Hydrogen in a hard sphere with a field gradient

In atomic units and without spin, H = ½p² − 1/r − 0.6(2z² − x² − y²) in the continuum ball r < 2, with ψ = 0 at its wall. Enclose E, the lowest level with L_z = 2 and odd parity in z. Levels are counted within that sector.

Bounds are rounded outwards (lower ones and floors down, upper ones up). Gaps come from the printed numbers.

Split off U = −0.6(2z² − x² − y²), which is at least −4.8 in the ball. The rest separates, and local energies bound its first levels:
level | orbital | at least | with U = −4.8
1 | 4f | 5.342 | 0.542
2 | 6h | 10.245 | 5.445
3 | 5f | 12.631 | 7.831
4 | 8k | 16.326 | 11.526

Try f = r³(2 − r)Y(3, 2), where Y(ℓ, m) are normalized spherical harmonics with Condon–Shortley signs.
  (2z² − x² − y²)Y(3, 2) = r²[(2√11/11)Y(5, 2)], and ⟨r²⟩ = 30/13.
With ⟨½p²⟩ = 55/8 and ⟨1/r⟩ = 11/16, E ≤ 6.875 − 0.6875 ≤ 6.188, and the variance is 24.84. Temple's bound E ≥ ⟨H⟩ − variance/(ρ − ⟨H⟩) needs a floor ρ under level 2 but above ⟨H⟩, and 5.445 is too low.

To raise it, replace U by sU − 4.8(1 − s), so that every level rises with s. A floor ρ for one level then stays valid at larger s. There, each negative root of (H − ρ)v = μ(H − ρ)²v in a basis gives a floor ρ + 1/μ for one of the levels below (Lehmann). With 56 polynomials, and each s chosen beforehand from their Ritz values:
s | floor used | new floors, from level 1 | seconds, given the matrices
0.75 | 11.526 for level 4 | 4.076, 8.691, 11.435 | 0.003
1 | 11.435 for level 3 | 5.222, 9.755 | 0.003
With ρ = 9.755 as the floor for level 2, the single function f gives about 6.1875 − 24.84/3.568, so E ≥ −0.8. Four orthogonal functions, each normalized, do better:
function | row of H | row of H² | coefficient
r³(2 − r)Y(3, 2) | 6.18750, 2.99239, −0.87153, 0 | 63.1256, 127.9717, −17.5446, −9.0398 | 100
r³(2 − r)(r − 3/2)Y(3, 2) | 2.99239, 15.97917, −0.45356, −0.68697 | 127.9717, 513.8294, −20.7916, −39.0350 | −25
r⁵(2 − r)Y(5, 2) | −0.87153, −0.45356, 12.00588, 6.16340 | −17.5446, −20.7916, 252.7875, 497.4403 | 10
r⁵(2 − r)(r − 13/8)Y(5, 2) | 0, −0.68697, 6.16340, 27.68839 | −9.0398, −39.0350, 497.4403, 1734.8301 | −3
That mixture has ⟨H⟩ ≈ 56360.68526/10734 ≈ 5.25067, ⟨H²⟩ ≈ 298461.9079/10734 ≈ 27.8053 and variance 0.236, so 5.198 ≤ E ≤ 5.251.

Lehmann's lower bound is Temple's for the best mixture. Here it and Ritz's upper bound use polynomials in r, x, y and z that vanish at the wall, and Δ ≈ 4.53 is the distance to level 2.
degree | functions | Lehmann from 5.445 | Lehmann from 9.755 | Ritz | gap/Δ | seconds, given the matrices
4 | 1 | no bound | −0.8 | 6.2 | 1.5 | 0.003
5 | 2 | −2.1 | 5.19 | 5.35 | 0.035 | 0.004
6 | 4 | 1.3 | 5.206 | 5.269 | 0.014 | 0.004
7 | 6 | 5.01 | 5.2219 | 5.2253 | 7.5e-4 | 0.004
8 | 9 | 5.130 | 5.2224 | 5.2236 | 2.6e-4 | 0.004
10 | 16 | 5.2216 | 5.2226255 | 5.2226354 | 2.2e-6 | 0.004
12 | 25 | 5.2226250 | 5.22262914 | 5.22262933 | 4.2e-8 | 0.005

The best function has ⟨2z² − x² − y²⟩ ≈ 0.416 (f has 0), and its largest weights are 0.9740 on Y(3, 2), 0.0257 on Y(5, 2), 2.1e-4 on Y(7, 2) and 8.0e-7 on Y(9, 2) (uncertified).

Scaling the applied field:
factor | steps in s | level 2's floor before | after | lower | upper
0.1 | 0 | 9.765 | 9.765 | 5.34098 | 5.34099
0.3 | 1 | 8.805 | 10.115 | 5.33197 | 5.33198
0.7 | 1 | 6.885 | 9.917 | 5.28506 | 5.28507
1 | 2 | 5.445 | 9.755 | 5.22262 | 5.22263
1.3 | 2 | 4.005 | 9.583 | 5.13487 | 5.13488